The third electron miniband of an InAs/InP superlattice with eight layers in 23.7 nm

At zero in-plane momentum, an electron's envelope u(z) has H = −(d/dz) p (d/dz) + V, with p = (38.1/m) meV nm² for a relative mass m. These model layers repeat without end:

layer | material | d (nm) | V (meV) | m
1 | InP | 2 | 600 | 0.08
2 | InAs | 5 | 0 | 0.023
3 | InAs0.5P0.5 | 1.2 | 300 | 0.05
4 | InP | 1 | 600 | 0.08
5 | InAs | 4 | 0 | 0.023
6 | InAs0.5P0.5 | 3.5 | 300 | 0.05
7 | InP | 2 | 600 | 0.08
8 | InAs | 5 | 0 | 0.023

Enclose miniband 3 for all Bloch vectors, in meV.

All bounds are rounded outwards (lower ones down, upper ones up). Widths, gaps and percentages come from the printed bounds.

A free (Neumann) cut lets u jump, so it can only lower the levels. A hard (Dirichlet) one forces u = 0, and can only raise them. Neither leaves any dependence on the Bloch vector. Cutting all eight interfaces leaves boxes with levels V + p(jπ/d)², from j = 0 if free and j = 1 if hard. Here p ≈ 476.25, 1657, 762, 476.25, 1657, 762, 476.25, 1657 and pπ²/d² ≈ 1175, 654, 5223, 4700, 1022, 614, 1175, 654. Rounded outwards, the free levels start 0, 0, 0, 300 and the hard ones 654, 654, 914, 1022.

Cutting through the middles of layers 1, 4 and 7 leaves three wells.

between layers | lowest free levels ≥ | lowest hard levels ≤
1 and 4 | 116.4, 548.0 | 167.5, 803.3
4 and 7 | 127.6, 472.5 | 219.4, 620.5
7 and 1 | 122.3, 629.5 | 184.0, 916.4

Sorted, these put miniband 3 in [127.6, 219.4] and miniband 4 above 472.5, which proves a gap between them.

Each level is certified by a count. A layer's solution with end values u and w gives ⟨H − E⟩ = a(u² + w²) − 2buw, where q = √(|E − V|/p), a = pq cot qd and b = pq/sin qd (hyperbolic if E < V). Adding these forms gives an exact Schur complement, a cyclic matrix in which neighbouring interfaces couple by −b (the last by +b if u is antiperiodic). So the levels below E number Σ ⌊qd/π⌋, over layers with E > V, plus that matrix's negative pivots (Wittrick–Williams).

By Floquet theory the bottom of miniband 3 is the third periodic level. At E = 181.9, with p and q unrounded in the later columns:

layer | E − V | q | qd | a | b
1 | −418.1 | 0.9370 | 1.874 | 467.770 | 140.317
2 | 181.9 | 0.3314 | 1.657 | −47.364 | 550.967
3 | −118.1 | 0.3937 | 0.472 | 681.552 | 611.981
4 | −418.1 | 0.9370 | 0.937 | 608.087 | 413.098
5 | 181.9 | 0.3314 | 1.325 | 137.421 | 565.867
6 | −118.1 | 0.3937 | 1.378 | 340.709 | 161.525
7 | −418.1 | 0.9370 | 1.874 | 467.770 | 140.317
8 | 181.9 | 0.3314 | 1.657 | −47.364 | 550.967

From the interface before layer 1, the diagonal is 420.406, 420.406, 634.188, 1289.639, 745.508, 478.130, 808.479, 420.406 and the corner entry −550.967. These rounded entries have pivots 420, 374, −178, 3389, 695, 17.5, −682, 1.7, of the same signs as the exact ones, so the count is 0 + 2 = 2 and the bottom is above 181.9.

The top of miniband 3 is the third antiperiodic level. At E = 185.7:

layer | E − V | q | qd | a | b
1 | −414.3 | 0.9327 | 1.865 | 466.018 | 140.934
2 | 185.7 | 0.3348 | 1.674 | −57.491 | 557.603
3 | −114.3 | 0.3873 | 0.465 | 680.075 | 612.703
4 | −414.3 | 0.9327 | 0.933 | 606.951 | 413.618
5 | 185.7 | 0.3348 | 1.339 | 130.758 | 569.837
6 | −114.3 | 0.3873 | 1.356 | 337.145 | 163.003
7 | −414.3 | 0.9327 | 1.865 | 466.018 | 140.934
8 | 185.7 | 0.3348 | 1.674 | −57.491 | 557.603

From the interface before layer 1, the diagonal is 408.527, 408.527, 622.584, 1287.026, 737.709, 467.903, 803.163, 408.527 and the corner entry 557.603. These rounded entries have pivots 409, 360, −241, 2843, 678, −11.4, 3142, −0.79, of the same signs as the exact ones, so the count is 0 + 3 = 3 and the top is below 185.7.

Bisecting on the same count gives the levels for each choice of cut:

cut at | bottom ≥ | top ≤ | excess over the last row's width | time
every interface | 0 | 914 | 2.4×10⁴% | –
every barrier | 127.6 | 219.4 | 2329% | 0.3 s
middle of layer 1 only | 177.1 | 187.6 | 178% | 60 ms on average
middle of layer 2 only | 172 | 507 | 8762% | –
middle of layer 3 only | 157.3 | 215.9 | 1450% | –
middle of layer 4 only | 156.6 | 218.4 | 1535% | –
middle of layer 5 only | 156 | 466 | 8101% | –
middle of layer 6 only | 171.5 | 208.1 | 868% | –
middle of layer 7 only | 181.90 | 186.76 | 29% | –
middle of layer 8 only | 156 | 509 | 9239% | –
no cut | 181.91 | 185.69 | – | 46 ms

The free cut in layer 4 loses about 25 at the bottom. Adding γu² just after it and subtracting γu² just before it changes nothing in the uncut crystal, but makes the bound 167.83 at γ = 470, 181.90 at γ = 940 and 171.41 at γ = 1900 meV nm. These γ are chosen from the uncut crystal's edge state, as about half, once and twice its p(du/dz)/u ≈ 942 there.

With no cut, the bottom is also at most 181.92 and the top at least 185.68, so the width lies in [3.76, 3.78]. Miniband 2 ends in [155.23, 155.24], so the gap below lies in [26.67, 26.69]. Miniband 4 starts in [513.75, 513.76], so the gap above lies in [328.06, 328.08].